Two electrons in Li₂H₃⁷⁺, with neighbouring nuclei 0.6 bohr apart

Nuclei of charges 3, 3, 1, 1 and 1 are fixed at the two apices and then the waist of a triangular bipyramid with all edges 0.6 bohr. In atomic units and in the continuum, an electron has h = −∇²/2 − Σ Zₖ/rₖ. Bound the lowest level E of H = h₁ + h₂ + 1/r₁₂.

Final and intermediate bounds are rounded outwards (lower ones down, upper ones up). Gaps come from the printed bounds.

1. The united atom. Sharing the kinetic energy and the repulsion as 1/3, 1/3, 1/9, 1/9, 1/9 makes H an average of ions of charge 9. Their bare ground state has ⟨r₁₂⟩ = 35/144, so Bazley's projection gives E ≥ −81 + min(144/35, 243/8) = −2691/35 ≥ −76.89.

2. The two lowest levels e₁ and e₂ of h. With K = (κ² − ∇²)/2, each 1/rₖ is K/κ on e^(−κrₖ) and at most K/(2κ) on its K-orthogonal complement (Coulomb Sturmians). In K's inner product their normalized overlap is S = (1 + κd)e^(−κd) at distance d. So h's nth level is at least −κ²/2 if Σ Zₖ + λₙ ≤ 2κ, where λₙ is the nth largest eigenvalue of SₖₗZₗ.
At κ = 6.10, S is at most 0.1200 (d = 0.6) and 0.0178 (d = 0.6√(8/3)), and λ₁ is at most the largest row sum with the weights 1, 1, 0.37, 0.37, 0.37:
nuclei 1 and 2: 3 + 1.11·0.1200 + 3·0.0178 ≤ 3.187
nuclei 3, 4 and 5: 1 + (6.74·0.1200)/0.37 ≤ 3.186
As 9 + 3.187 ≤ 2·6.10, e₁ ≥ −6.10²/2 ≥ −18.61.
At κ = 5.98, S, rounded up by less than 0.001, is 0.127 and 0.020, and by interlacing λ₂ is at most the largest absolute row sum after subtracting 0.126 from every S:
nuclei 1 and 2: 3·0.874 + 3·0.001 + 3·0.107 = 2.946
nuclei 3, 4 and 5: 0.874 + 8·0.001 = 0.882
As 9 + 2.946 ≤ 2·5.98, e₂ ≥ −17.89. Without repulsion, E ≥ −2·18.61 = −37.22.

3. Projecting on the unknown orbital. With Δ = e₂ − e₁, the dipole sum rule limits each coordinate's variance in h's ground state to 1/(2Δ), so ⟨r₁₂⟩ ≤ √(3/Δ) for two electrons in it. Bazley's bound 2e₁ + min(√(Δ/3), Δ) rises with both levels, so their lower bounds may stand in.
E ≥ −2·18.61 + min(√(0.72/3), 0.72) ≥ −36.74.

4. A trial state. Put both electrons in (1 + s)e^(−s) at the centre of charge, with s = 4r. Its kinetic energy is (3/14)·4², its self-repulsion is (5373/12544)·4, and its potential is 4·v(s), with v = 1/s − (1/s + 19/14 + 5s/7 + s²/7)e^(−2s).
Charge 3 at distance 0.6√(1/3): s ≤ 1.3857 and v ≥ 0.51247.
Charge 6 at distance 0.6√(2/3): s ≤ 1.9596 and v ≥ 0.43453.
So E ≤ (3/7)·4² − 8·(3·0.51247 + 6·0.43453) + (5373/12544)·4 ≤ −24.58.

Result: −36.74 ≤ E ≤ −24.58. Relative to the trial state's total binding, 24.58, the gaps are 213% (united atom), 51.4% (no repulsion) and 49.5% (sum rule). A Gaussian basis gives e₁ ≈ −14.07 and e₂ ≈ −10.73 (uncertified), with which step 3 would give −27.08.